Weighted cluster bounds for the spinless t–V model on the face-centred cubic lattice at n = 1/2

Spinless fermions move on an infinite three-dimensional lattice. The bond vectors, in the lattice basis, are (1,0,0), (0,1,0), (0,0,1), (1,0,−1), (1,−1,0), (0,1,−1). Each site has twelve bonds.

  H = Σ_bonds [−t T_ij + V q_i q_j],

with T_ij = c†_i c_j + h.c. and q_i = n_i − ½. Here t = 1 and V = 3. There are n = 1/2 fermions per site, and e is the ground-state energy per site. How well do clusters of 2 to 14 sites bound e from below?

Bounds are rounded outwards (lower ones down, upper ones up), and a tiny safety margin can shift even round values. Unless stated otherwise, gaps and percentages come from the printed numbers.

Single bonds. First write H as a sum of two-site operators h.
  6 per cell: h = −T_12 + 3 q_1 q_2. With N = 0 to 2 fermions the lowest levels are 0.75, −1.75 and 0.75.
A bond holds N = 1 on average, and that level lies on the levels' lower convex hull, so e ≥ 6 × [−1.75] = −10.5000.

Upper bounds come from trial states. Uncorrelated sites, filled at random, have energy 0. A Hartree–Fock state in a doubled cell (densities that differ by up to 0.88 on equivalent sites) gives e ≤ −1.8670. Separate rods holding 11/18 of the bonds, in matrix-product states of bond dimension 50, give e ≤ −1.3953. A gap is the distance from a lower bound to −1.8670, relative to the energy 1.8670 gained over the uncorrelated sites.

Anderson's clusters. Averaging a ground state over the lattice's symmetries keeps its energy and gives equivalent terms equal means. So if a cluster operator h has the same total coefficient, for each type of term, as one cell of H − μ Σ q_i, then e = ⟨h⟩, which is at least the lowest level λ of h over all sectors of particle number. Each bound has its own best μ, and a cluster's means refer to a mixture of the lowest states of h with the right density. The table gives the lower bound on e when each total is shared equally, and when the shares are optimized. Sites are named by position, so 100 is the site at (1,0,0).
row | sites | shape | bonds | largest sector | equal weights | optimized | gap | seconds
(a) | 000 001 010 | triangle | 3 | 3 | −4.5001 | −4.5001 | 141% | <0.1
(b) | 000 001 010 100 | complete graph | 6 | 6 | −3.5001 | −3.5001 | 87% | <0.1
(c) | 010 011 100 101 110 | four triangles | 8 | 10 | −3.5418 | −3.3228 | 78% | <0.1
(d) | 001 002 010 011 101 | five triangles | 8 | 10 | −3.6313 | −3.2678 | 75% | <0.1
(e) | 001 010 011 100 101 110 | eight triangles | 12 | 20 | −3.1375 | −3.1375 | 68% | <0.1
(f) | 011 012 021 101 110 111 | eight triangles | 11 | 20 | −3.3156 | −2.9569 | 58% | 0.1
(g) | 001 002 010 011 100 101 110 | eleven triangles | 15 | 35 | −3.0280 | −2.8995 | 55% | 0.1
(h) | 011 012 020 021 101 110 111 | ten triangles | 14 | 35 | −3.2319 | −2.8929 | 55% | 0.2
(i) | 002 003 011 012 101 102 110 111 | 14 triangles | 18 | 70 | −3.0142 | −2.8326 | 52% | 0.1
(j) | 010 011 012 020 021 101 110 111 | 13 triangles | 17 | 70 | −3.1742 | −2.7691 | 48% | 0.3
(k) | 000 001 002 010 011 020 100 101 110 | 17 triangles | 21 | 126 | −2.9859 | −2.7691 | 48% | 0.3
(l) | 011 012 021 101 102 110 111 112 201 | 16 triangles | 20 | 126 | −3.0052 | −2.6475 | 42% | 0.2
(m) | 001 002 010 011 012 100 101 102 110 111 | 20 triangles | 25 | 252 | −2.8735 | −2.6197 | 40% | 0.5
(n) | 011 012 021 101 102 110 111 112 120 201 | 18 triangles | 23 | 252 | −3.1083 | −2.6086 | 40% | 0.9
(o) | 001 002 010 011 012 020 021 100 101 102 110 111 | 27 triangles | 32 | 924 | −2.7793 | −2.4873 | 33% | 2
(p) | 011 012 021 101 102 110 111 112 120 121 201 210 | 26 triangles | 31 | 924 | −2.9069 | −2.4435 | 31% | 2
(q) | 011 012 020 021 101 102 110 111 112 120 121 201 210 211 | 36 triangles | 40 | 3432 | −2.6730 | −2.3274 | 25% | 4
With equal weights (c), (d), (h), (j), (n) and (p) each lose to some smaller cluster. Optimized, (l) with 9 sites beats every equal-weight row. At equal size, optimized (f) beats (e), (h) beats (g), (j) beats (i), (l) beats (k), (n) beats (m) and (p) beats (o) despite having fewer bonds.

Number the sites as listed, from 1. Row (c) has bonds 12 13 15 24 25 34 35 45. Its optimized weights, at μ = 2.01, round to
  h = −3.14(T_12 + T_13 + T_24 + T_34)/4 − 2.86(T_15 + T_25 + T_35 + T_45)/4 + 6.97(q_1 q_2 + q_1 q_3 + q_2 q_4 + q_3 q_4)/4 + 11.03(q_1 q_5 + q_2 q_5 + q_3 q_5 + q_4 q_5)/4 − 0.84(q_1 + q_2 + q_3 + q_4)/4 − 1.17 q_5.
With 0, 1, 2, … fermions the lowest levels are about 5.50, −1.97, −3.324, −3.323, −1.42, 3.49. The proved minimum gives e ≥ −3.3238. A separate certificate, not shown, has less rounded coefficients, and its own minimum over all particle numbers gives −3.3228.

Row (d) has bonds 12 13 14 15 24 25 34 45. Its optimized weights, at μ = 3.53, round to
  h = −3.25(T_12 + T_15 + T_24 + T_45)/4 − 1.21(T_13 + T_34)/2 − 0.79 T_14 − 0.75 T_25 + 9.34(q_1 q_2 + q_1 q_5 + q_2 q_4 + q_4 q_5)/4 + 2.45(q_1 q_3 + q_3 q_4)/2 + 3.99 q_1 q_4 + 2.22 q_2 q_5 − 2.08(q_1 + q_4)/2 − 1.1(q_2 + q_5)/2 − 0.35 q_3.
The levels are about 6.26, −1.50, −3.264, −3.273, −1.96, 2.73. The proved minimum gives e ≥ −3.2733. A separate certificate with less rounded coefficients gives −3.2678.

Row (f) has bonds 12 13 14 15 16 23 26 36 45 46 56. Its optimized weights, at μ = 0.97, round to
  h = −4.5(T_12 + T_13 + T_14 + T_15 + T_26 + T_36 + T_46 + T_56)/8 − 0.72 T_16 − 0.78(T_23 + T_45)/2 + 12.16(q_1 q_2 + q_1 q_3 + q_1 q_4 + q_1 q_5 + q_2 q_6 + q_3 q_6 + q_4 q_6 + q_5 q_6)/8 + 4.16 q_1 q_6 + 1.68(q_2 q_3 + q_4 q_5)/2 − 0.76(q_1 + q_6)/2 − 0.21(q_2 + q_3 + q_4 + q_5)/4.
The levels are about 4.98, −1.81, −2.956, −2.960, −2.956, −1.45, 4.01. The proved minimum gives e ≥ −2.9601. A separate certificate with less rounded coefficients gives −2.9569.

Row (l) has bonds 12 13 14 16 17 23 25 27 28 37 45 46 47 49 57 58 59 67 78 79. In its certificate, at μ = 1.7, h is the sum over rows of the coefficient times the average of the operators.
operators | equal share | mean at equal shares (uncertified) | optimized coefficient, rounded
T_ij, total −6:
  T_12, T_14, T_25, T_45 | 1/5 | 0.44 | −1.17
  T_13, T_16, T_23, T_28, T_46, T_49, T_58, T_59 | 2/5 | 0.40 | −1.35
  T_17, T_27, T_47, T_57 | 1/5 | −0.01 | −1.9
  T_37, T_67, T_78, T_79 | 1/5 | 0.35 | −1.58
q_i q_j, total 18:
  q_1 q_2, q_1 q_4, q_2 q_5, q_4 q_5 | 1/5 | −0.07 | 2.31
  q_1 q_3, q_1 q_6, q_2 q_3, q_2 q_8, q_4 q_6, q_4 q_9, q_5 q_8, q_5 q_9 | 2/5 | −0.07 | 3.88
  q_1 q_7, q_2 q_7, q_4 q_7, q_5 q_7 | 1/5 | 0.02 | 7.76
  q_3 q_7, q_6 q_7, q_7 q_8, q_7 q_9 | 1/5 | −0.12 | 4.05
q_i, total −1.7:
  q_1, q_2, q_4, q_5 | 4/9 | −0.02 | −0.85
  q_3, q_6, q_8, q_9 | 4/9 | −0.004 | −0.15
  q_7 | 1/9 | 0.08 | −0.7
The levels are about 5.35, −1.60, −2.33, −2.646, −2.648, −2.647, −2.647, −2.47, −1.88, 3.65. The proved minimum gives e ≥ −2.6480. A separate certificate with less rounded coefficients gives −2.6475. Equal weights let ⟨T_12⟩ exceed ⟨T_17⟩ by 0.45, and the optimum brings both to about 0.30.

Reweighting (l) gains 0.3577, or 31% of its gap at equal weights. By the unrounded bounds of separate runs, reweighting only q_i q_j gives 56% of that gain, only T_ij gives 38% and only q_i gives 2%. Reweighting all but q_i q_j gives 62%, all but T_ij gives 59% and all but q_i gives 84%.

The gap 0.7805 of (l) splits among the terms of H by the difference of their uncertified means:
term | coefficient per site | mean in the bound | in the best trial state | part of the gap
T_ij | −6 | 0.3025 | 0.1058 | 1.1802
q_i q_j | 18 | −0.0463 | −0.0685 | −0.3996
These approximate parts add up to 0.7806.

Result: −2.3274 ≤ e ≤ −1.8670, a gap of 25%. The lower bound comes from row (q), by a separate certificate that is not shown.